Quantum Max Cut on a ring of 6

On 6 qubits, hᵢⱼ = (1 − SWAPᵢⱼ)/2 projects on a singlet. Bound the top eigenvalue λ of Σ hᵢⱼ over the 6 edges 1–2, 1–6, 2–3, 3–4, 4–5, 5–6.

Bounds are rounded outwards (lower ones down, upper ones up). Percentages come from the printed bounds, and the share of λ that the matching achieves is rounded down.

Any state's score bounds λ from below. A maximum cut, {1,3,5} | {2,4,6}, takes every edge, and scores 6/2 as a product state. Singlets on the matching 1–6, 2–3, 4–5 leave 1/4 on the other edges, and score 3 + 3/4 = 3.75.

From above, a star of d edges has Σh ≤ (d+1)/2, so the positive parts of 2⟨h⟩ − 1 form a fractional matching. Its dual, yᵢ + yⱼ ≥ 1 with y = 1 on {1,3,5} (0 elsewhere), gives λ ≤ (6 + 3)/2 = 4.5.

Squares of Hermitian operators are nonnegative, and expand by h² = h and {hᵢⱼ, hᵢₖ} = (hᵢⱼ + hᵢₖ − hⱼₖ)/2. Images are under the 12 symmetries generated by (2 6)(3 5) and (1 2 3 4 5 6).
  (3 − 2(h₁₂ + h₁₆))² = 9 − 6(h₁₂ + h₁₆) − 2h₂₆, weight 1, 6 images
The weighted sum is ≥ 0, with constant 6×9 = 54. Dropping non-edges, each coefficient of −h should reach 12:
  1–2, 1–6, 2–3, 3–4, 4–5, 5–6: 2×6 = 12
So λ ≤ 54/12 = 4.5.

Diagonalization certifies 4.30277 ≤ λ ≤ 4.30278. Measured from the lower end, the stars are 4.6% off and these squares 4.6%. At level k of a hierarchy, a semidefinite program finds the best sum of squares of degree-k polynomials in Paulis or swaps:
  Pauli level 1 (3 moments): λ ≤ 6.0001, 39% off
  swap level 1 (11 moments): λ ≤ 4.30278, <0.001% off
  Pauli level 2 (11 moments): λ ≤ 4.30278, <0.001% off
  swap level 2 (16 moments): λ ≤ 4.30278, <0.001% off

Total spin 3 scores 0. For each lower total spin S, the top eigenvalue, and its bound from swap level 1 with ⟨hS²⟩ = S(S+1)⟨h⟩ imposed:
  S = 2, irrep [5,1], dimension 6 − 1 = 5: 2; bound 2.006
  S = 1, irrep [4,2], dimension 15 − 6 = 9: x/2 ≈ 3.618, where x² − 10x + 20 = 0; bound 3.641
  S = 0, irrep [3,3], dimension 20 − 15 = 5: x/2 ≈ 4.303, where x² − 10x + 12 = 0; bound 4.303
Only S = 0 has a bound reaching λ.

By the printed squares alone, the matching achieves 3.75/4.5 ≥ 83.3% of λ.